Stability against breakup of charges (−1, +4, −1, −1) of masses (3, 1, 1, 1)

Four point charges move in continuous three-dimensional space, with H = Σ pᵢ²/2mᵢ + Σᵢ<ⱼ qᵢqⱼ/rᵢⱼ and ħ = 1. Particles 1 to 4 have charges −1, +4, −1, −1 and masses 3, 1, 1, 1. E is the bottom of the spectrum, at zero total momentum, with identical particles symmetric in space. Labels such as 12 name groups of particles. Is there a bound state, and by how much?

All bounds are rounded outwards (lower ones down, upper ones up). Percentages come from the printed numbers and, except the first trial function's, are rounded down.

By the HVZ theorem the continuum starts at the lowest breakup into two fragments. A trial energy proves binding only against lower bounds on those. A fragment with no attraction counts as 0, and a pair with attraction −g/r and ν = 1/mᵢ + 1/mⱼ has −g²/(2ν). Triples are bounded below by a verified local energy (Barta) or by their pairs. Upper bounds come from Gaussians or from their own breakups. Rounded outwards:
12: g = 4, ν = 4/3, energy −6
23, 24: g = 4, ν = 2, energy −4
123, 124: [−9.1309, −9.1118], at least 51% below its pair 12
234: [−7.0772, −7.0569], at least 76% below its pair 23

The breakups, up to symmetry, are:
fragments | their charges | energy
123 + 4 | +2, −1 | [−9.1309, −9.1118]
234 + 1 | +2, −1 | [−7.0772, −7.0569]
12 + 34 | +3, −2 | −6
13 + 24 | −2, +3 | −4
134 + 2 | −3, +4 | 0
The lowest is 123 + 4. If the lowest breakup has oppositely charged fragments, their 1/r tail binds them. Here every breakup is of that type. So the system is bound whatever a trial function gives.

A first trial function is exp(−Σ aᵢⱼrᵢⱼ²), with a₁₂ = 2.3, a₂₃ = a₂₄ = 0.61 and the rest zero. Its kinetic energy is (3/2)Σaν ≈ (3/2)(2.3 × 4/3 + 2 × 0.61 × 2) ≈ 8.26. Each ⟨1/r⟩ is √(8/(πΩ)), where Ω is the pair's resistance in a network of conductances aᵢⱼ: Ω₁₂ = 0.4348, Ω₁₃ = Ω₁₄ = 2.074, Ω₂₃ = Ω₂₄ = 1.639, Ω₃₄ = 3.279. The potential energy is −4 × 2.420 + 2 × 1.108 − 8 × 1.246 + 0.8813 ≈ −16.55. The total, about −8.29, is 9.2% short of −9.1309.

Sums of such Gaussians, symmetrized and with every aᵢⱼ locally optimized as a random search adds terms, under a growing cap on their widths, give in ball arithmetic the upper bounds U. Margins are relative, and rounded down.
Gaussians | U | margin below −9.1309 | below −9.1118 (no proof) | seconds
1 | −9.53 | 4.37% | 4.58% | 0.02
3 | −10.73 | 17.5% | 17.7% | 0.05
8 | −11.00 | 20.4% | 20.7% | 0.2
20 | −11.0672 | 21.2% | 21.4% | 0.7
60 | −11.0759 | 21.3% | 21.5% | 1.9
200 | −11.0763 | 21.3% | 21.5% | 9.2

U first passes −9.1309 with one Gaussian. The system is bound, by at least 1.94. A separate splitting of H into triples gives E ≥ −11.278, so the binding energy is at most 2.17.

In the last trial state (⟨1/r⟩ is rounded so as to raise the energy, and ⟨r⟩ is uncertified):
pairs | qᵢqⱼ | ⟨1/r⟩ | ⟨r⟩ | ⟨r⟩ of the pair alone
12 | −4 | 3.0165 | 0.496 | 0.500
13, 14 | +1 | 1.5096 | 0.904 | –
23, 24 | −4 | 1.7802 | 0.852 | 0.750
34 | +1 | 1.1369 | 1.18 | –